An image state outside a dielectric

The image charge is 0.5, and its plane lies β = 0.5 behind the wall, so v = 0.125/(z + 0.5). In atomic units H = −½ d²/dz² + V on the continuum z > 0, with a hard wall at 0 and V = −v. Enclose E, the second level.

Bounds are rounded outwards (lower ones down, upper ones up), and coefficients so as to lower each tangent and raise the parabola. Gaps and percentages come from the printed numbers.

Near 0, v ≈ 0.25 − 0.5z, and far out v ≈ 0.125/z − 0.0625/z². Since V ≥ −0.125/z, the Coulomb level with one node, n = 2, gives E ≥ −0.125²/(2·2²) = −1/512. V is convex in 1/z, so it lies above its tangent at z = 33, −0.000056 − 0.1213/z. Hence E ≥ −0.000056 − 0.1213²/(2·2²) ≥ −0.001896. V is concave in z², so it lies below the parabola −0.001881 + 0.00000006377z² that touches at z = 99. Its frequency is ω = √0.00000012754, so E ≤ −0.001881 + 3.5ω ≤ −0.000631.

Some values, each from the unrounded v:
z | z·v | V | tangent | parabola
2 | 0.100 | −0.0500 | −0.0607 | −0.00188
5 | 0.114 | −0.0227 | −0.0243 | −0.00188
10 | 0.119 | −0.0119 | −0.0122 | −0.00187
30 | 0.123 | −0.00410 | −0.00410 | −0.00182
40 | 0.123 | −0.00309 | −0.00309 | −0.00178
50 | 0.124 | −0.00248 | −0.00248 | −0.00172
80 | 0.124 | −0.00155 | −0.00157 | −0.00147
100 | 0.124 | −0.00124 | −0.00127 | −0.00124
300 | 0.125 | −4.16e-4 | −4.60e-4 | 0.00386

Temple's E ≥ ⟨H⟩ − variance/(ρ − ⟨H⟩) needs a floor ρ under all but two levels. The tangent at z = 74, with n = 3, gives −0.000012 − 0.1234²/(2·3²) ≥ −0.000858. That is used as ρ.

Lehmann's and Ritz's bounds from z (1 + αz)exp(−αz), with a geometric sequence of α chosen afresh in each row. The moments (uncertified) are Ritz's, and the variance is that of the mixture with the highest Temple bound. Gaps are relative to the binding at the best upper bound.
functions | first α | ratio | ⟨z⟩ | ⟨v⟩ | variance | lower | upper | gap/binding | seconds, given the α
2 | 0.033 | 3 | 77.5 | 0.00207 | 5.2e-7 | −0.00230 | −0.00153 | 0.43 | 0.009
3 | 0.046 | 3 | 54.8 | 0.00334 | 1.8e-7 | −0.00197 | −0.00177 | 0.11 | 0.01
4 | 0.04 | 3 | 62.9 | 0.00281 | 7.6e-8 | −0.001811 | −0.001725 | 0.048 | 0.01
6 | 0.05 | 2 | 54.6 | 0.00331 | 9.6e-9 | −0.0017855 | −0.0017770 | 0.0048 | 0.02
9 | 0.06 | 1.5 | 51.9 | 0.00344 | 1.3e-9 | −0.00178312 | −0.00178215 | 5.4e-4 | 0.02
13 | 0.04 | 1.5 | 52.1 | 0.00343 | 3.0e-10 | −0.001782378 | −0.001782325 | 3.0e-5 | 0.03
18 | 0.005 | 1.5 | 52.1 | 0.00343 | 8.9e-14 | −0.001782347523 | −0.001782347436 | 4.9e-8 | 0.04

So −0.001782347523 ≤ E ≤ −0.001782347436. Half of the variance comes from z < 16 with two functions, and from z < 3.7 with 18. Relative to the binding energy, the earlier lower bounds fall short of the best upper one by 9.6% (Coulomb) and 6.4% (tangent). The state is bound by about 48.5 meV, 2.8 nm above the wall on average.

Some low levels:
level | tangent | parabola | lower | upper
1 | −0.007 | −0.00329 | −0.0065376 | −0.0065375
2 | −0.001896 | −0.000631 | −0.0017824 | −0.0017823
3 | −0.000858 | −0.000257 | −0.0008165 | −0.0008162
4 | −0.000485 | −0.0001385 | −0.0004667 | −0.0004661
The first two levels' upper bounds give binding energies in the ratio 3.7, against 4 for 1/z.